The best order of 6 unequal screened charges in a linear harmonic trap

6 classical particles move on the x axis: 3 of kind A (charge q = 1, trap energy 0.5x² − 0.1x), 1 of kind B (charge q = 2, trap energy x²) and 2 of kind C (charge q = 4, trap energy 2x² − 2x). A pair at distance r adds qq′ exp(−r)/r. Find the order in the ground state, and enclose its energy E₀.

Bounds, including the cost of other orders, are rounded outwards (lower ones down, upper ones up), and the closest rival's energy down and its slack up. Percentages come from the printed bounds.

In a fixed order each pair energy is convex in x′ − x, so it lies above its tangent at trial positions, a constant force qq′ e⁻ʳ(1 + r)/r². The particles then decouple. With G the net force on one from the others and the linear term, minimizing kx²/2 − Gx, where k = q, gives E ≥ E_trial − Σ (kx − G)²/(2k) for that whole order. Take AABACC at −2.38, −1.69, −0.94, −0.25, 0.64, 1.98. For each later particle, a row gives the distance, the pair energy and the force on that particle.
A₁ | 0.69, 0.72692, 1.78 | 1.44, 0.32907, 0.558 | 2.13, 0.05579, 0.082 | 3.02, 0.06464, 0.086 | 4.36, 0.01172, 0.014
A₂ | 0.75, 1.25964, 2.939 | 1.44, 0.16453, 0.279 | 2.33, 0.16703, 0.239 | 3.67, 0.02777, 0.035
B₃ | 0.69, 1.45384, 3.561 | 1.58, 1.04291, 1.703 | 2.92, 0.14776, 0.198
A₄ | 0.89, 1.84564, 3.919 | 2.23, 0.19288, 0.279
C₅ | 1.34, 3.12652, 5.46
particle | G | kx | slack
A₁ | −2.42 | −2.38 | 0.000800
A₂ | −1.612 | −1.69 | 0.00304
B₃ | −1.965 | −1.88 | 0.00181
A₄ | −0.176 | −0.25 | 0.00274
C₅ | 2.487 | 2.56 | 0.000666
C₆ | 7.986 | 7.92 | 0.000545
The rows' pair energies sum to 1.18814 + 1.61897 + 2.64451 + 2.03852 + 3.12652, and the trap adds 9.02710. The minimum for AABACC is therefore in [19.6341, 19.6438].

trial for AABACC | lower | upper | gap/E₀
equal spacing 0.9 from −2.65, matched to the equilibrium | −14 | 23 | 188%
equilibrium rounded to 0.1 | 18.0 | 19.8 | 9.2%
equilibrium rounded to 0.01 | 19.6341 | 19.6438 | 0.049%
equilibrium rounded to 0.001 | 19.643259 | 19.643311 | 0.00026%

The closest rival, AAABCC, taken at −2.41, −1.72, −1.13, −0.44, 0.63, 1.98, has the unbalanced forces 0.032, 0.029, −0.101, 0.051, 0.021, −0.033, so it can't go below its energy less its slack, 19.7120 − 0.0069 = 19.7051. Certifying all 60 orders at their equilibria, in interval arithmetic, took 0.08 s. The table has the lowest 14 and the highest two.
rank | order | spacings | E, at least
1 | AABACC | 0.70, 0.75, 0.69, 0.89, 1.34 | 19.643307
2 | AAABCC | 0.69, 0.59, 0.69, 1.07, 1.35 | 19.7117
3 | ABAACC | 0.88, 0.71, 0.54, 0.87, 1.34 | 19.7429
4 | AABCCA | 0.71, 0.76, 1.10, 1.29, 1.10 | 19.904
5 | ABACCA | 0.89, 0.74, 0.91, 1.29, 1.10 | 19.925
6 | BAAACC | 0.77, 0.54, 0.53, 0.87, 1.34 | 20.012
7 | AABCAC | 0.70, 0.76, 1.09, 0.86, 0.93 | 20.110
8 | ABACAC | 0.88, 0.73, 0.90, 0.86, 0.93 | 20.137
9 | BAACCA | 0.78, 0.57, 0.90, 1.29, 1.10 | 20.165
10 | BAACAC | 0.78, 0.56, 0.89, 0.86, 0.93 | 20.381
11 | ABCACA | 0.90, 1.15, 0.85, 0.89, 1.09 | 20.607
12 | ABCCAA | 0.91, 1.17, 1.27, 0.94, 0.69 | 20.76
13 | BACACA | 0.81, 0.95, 0.85, 0.89, 1.09 | 20.77
14 | BACCAA | 0.82, 0.96, 1.26, 0.94, 0.69 | 20.93
59 | CCAABA | 1.28, 0.78, 0.49, 0.65, 0.84 | 26.50
60 | CCAAAB | 1.28, 0.78, 0.48, 0.50, 0.71 | 27.04
The first equilibrium's energy is at most 19.643308. So 19.643307 ≤ E₀ ≤ 19.643308, and the ground state is AABACC. Any other order costs at least 0.068 more, about 0.35% of E₀.